Order of two Bloch levels at M in a tetragonal lattice with space group P4₂/nnm

A particle in the infinite continuum has H = −∇² + V, with

V = −0.6 C₁ + 0.8 C₂
C₁ = sin x sin z − sin y sin z
C₂ = cos x cos y cos z

The coordinates are the phases bᵢ·r of the cell's reciprocal basis, so ∇² = ∂x² + ∂y² + 0.75∂z², with energies in units of ħ²b₁²/2m. Reciprocal vectors G = (h, j, l) have integer entries, and |G|² = h² + j² + 0.75l².

At Bloch vector k = (1/2, 1/2, 0), sector A is even under (x, y, z) → (−y, −x, z) and (y + π, −x, −z + π). Sector B is odd under (−y, −x, z), (y + π, x + π, z) and (x + π, y + π, −z). Bound their lowest levels, E_A and E_B, and Δ = E_B − E_A.

Bounds are rounded outwards (lower ones down, upper ones up), and each term in a sum's upper bound is rounded up. Percentages, and bounds on Δ for this V, come from the printed numbers.

Term by term V ≥ −(0.6×2 + 0.8×1) = −2, and subdividing the cell proves V ≥ v = −1.21.

Sector A has symmetrized waves of kinetic energy 0.5, 1.25, 1.25, …, of which six are needed.

function | kinetic energy t | mean square
f₁ = cos(x/2 + y/2) + sin(x/2 − y/2) | 0.5 | 1
f₂ = cos(x/2 + y/2) cos z − sin(x/2 − y/2) cos z | 1.25 | 1/2
f₃ = cos(x/2 + y/2) sin z + sin(x/2 − y/2) sin z | 1.25 | 1/2
f₄ = [sin(3x/2 + y/2) − cos(3x/2 − y/2) − sin(x/2 + 3y/2) − cos(x/2 − 3y/2)] sin z | 3.25 | 1
f₅ = [sin(3x/2 + y/2) + cos(3x/2 − y/2) − sin(x/2 + 3y/2) + cos(x/2 − 3y/2)] cos z | 3.25 | 1
f₆ = cos(3x/2 + 3y/2) cos z + sin(3x/2 − 3y/2) cos z | 5.25 | 1/2

C₁f₁ = f₃ + (1/2) f₄
C₂f₁ = (1/4) f₂ + (1/4) f₅ + (1/4) f₆
Vf₁ = 0.2 f₂ − 0.6 f₃ − 0.3 f₄ + 0.2 f₅ + 0.2 f₆

So f₁ has energy θ = 0.5, and squared couplings (after normalization) w₂ = 0.2²/2 = 0.02, w₃ = 0.6²/2 = 0.18, w₄ = 0.3² = 0.09, w₅ = 0.2² = 0.04 and w₆ = 0.2²/2 = 0.02. Orthogonal to f₁, H ≥ t + v ≥ 1.25 − 1.21 = 0.04. By the Schur complement, any E below 0.04 with Σ w/(t + v − E) ≤ θ − E is a lower bound. At E = −0.26 the sum is 0.2/0.3 + 0.13/2.3 + 0.02/4.3 ≤ 0.667 + 0.057 + 0.005 = 0.729, and θ − E = 0.76, so E_A ≥ −0.26. Temple's inequality gives nothing from f₁, since 0.04, the bound on the sector's second level, doesn't exceed θ. V averages 0 in f₃, so f₁ + u f₃ has energy (0.5 − 0.6 u + 0.625 u²)/(1 + 0.5 u²), and u = 0.64 gives E_A ≤ 0.31.

Sector B starts at t = 0.5, 1.25, 2.5, …, of which five are needed.

function | t | mean square
g₁ = sin(x/2 + y/2) | 0.5 | 1/2
g₂ = sin(x/2 + y/2) cos z | 1.25 | 1/4
g₃ = cos(3x/2 + y/2) sin z − cos(x/2 + 3y/2) sin z | 3.25 | 1/2
g₄ = sin(3x/2 − y/2) cos z − sin(x/2 − 3y/2) cos z | 3.25 | 1/2
g₅ = sin(3x/2 + 3y/2) cos z | 5.25 | 1/4

C₁g₁ = −(1/2) g₃
C₂g₁ = −(1/4) g₂ + (1/4) g₄ + (1/4) g₅
Vg₁ = −0.2 g₂ + 0.3 g₃ + 0.2 g₄ + 0.2 g₅

Here θ = 0.5, and w₂ = 0.2²/2 = 0.02, w₃ = 0.3² = 0.09, w₄ = 0.2² = 0.04 and w₅ = 0.2²/2 = 0.02. E must stay below 1.25 − 1.21 = 0.04. At E = −0.01 the sum is 0.02/0.05 + 0.13/2.05 + 0.02/4.05 ≤ 0.400 + 0.064 + 0.005 = 0.469, and θ − E = 0.51, so E_B ≥ −0.01. Temple fails, as 0.04 ≤ θ. V averages 0 in g₃, so g₁ + u g₃ has energy (0.5 + 0.6 u + 3.25 u²)/(1 + u²), and u = −0.11 gives E_B ≤ 0.47.

So far −0.32 ≤ Δ ≤ 0.73, which leaves the order open. Now let P project on a sector's n functions of least kinetic energy, listed above or not. Ritz's upper bound ignores the rest. Schur's lower bound keeps the couplings to them, but lowers V to −1.21 among them. Aronszajn's lowers W = V + 1.21 ≥ 0 to WP(PWP)⁻¹PW, and also bounds the second level, which Temple's inequality needs.

sector | n | Ritz (upper) | Schur | Aronszajn | Temple | (upper − best lower)/splitting | time
A | 1 | 0.50 | −0.26 | −0.13 | no bound | 342% | 4 ms
A | 3 | 0.292 | 0.209 | 0.217 | 0.043 | 41% | 4 ms
A | 8 | 0.2462 | 0.2359 | 0.2363 | 0.1989 | 5.4% | 4 ms
A | 18 | 0.23873 | 0.23807 | 0.23808 | 0.23371 | 0.35% | 5 ms
A | 41 | 0.2381710 | 0.2381689 | 0.2381689 | 0.2381389 | 0.0011% | 7 ms
B | 1 | 0.50 | −0.01 | 0.01 | no bound | 266% | 4 ms
B | 3 | 0.474 | 0.387 | 0.395 | 0.266 | 43% | 4 ms
B | 7 | 0.4274 | 0.4206 | 0.4207 | 0.3944 | 3.6% | 5 ms
B | 16 | 0.42256 | 0.42235 | 0.42236 | 0.42054 | 0.11% | 5 ms
B | 36 | 0.4223852 | 0.4223838 | 0.4223838 | 0.4223610 | 0.00076% | 7 ms

Hence 0.1842128 ≤ Δ ≤ 0.1842163, and A is lower. Among all the levels at this k (uncertified), E_A is shared by bands 1 and 2 and E_B is shared by bands 3 and 4.

First-order perturbation theory gives Δ = 0, missing the splitting. Second order gives 0.5 − 0.2/0.75 − 0.13/2.75 − 0.02/4.75 ≈ 0.18185 for A, which is provably too low, by about 31% of |Δ|. For B it gives 0.5 − 0.02/0.75 − 0.13/2.75 − 0.02/4.75 ≈ 0.42185, which is provably too low, by about 0.29% of |Δ|.

By Hellmann–Feynman, ⟨C⟩ is a level's slope in that term's amplitude. Every term has mean 0 in f₁ and g₁. The means in the converged states are uncertified, and the last column is proved.

term | mean in state A | in state B | Δ without the term
C₁ | 0.66 | 0.11 | [−0.000001, 0.000001]
C₂ | −0.07 | −0.11 | [0.201, 0.202]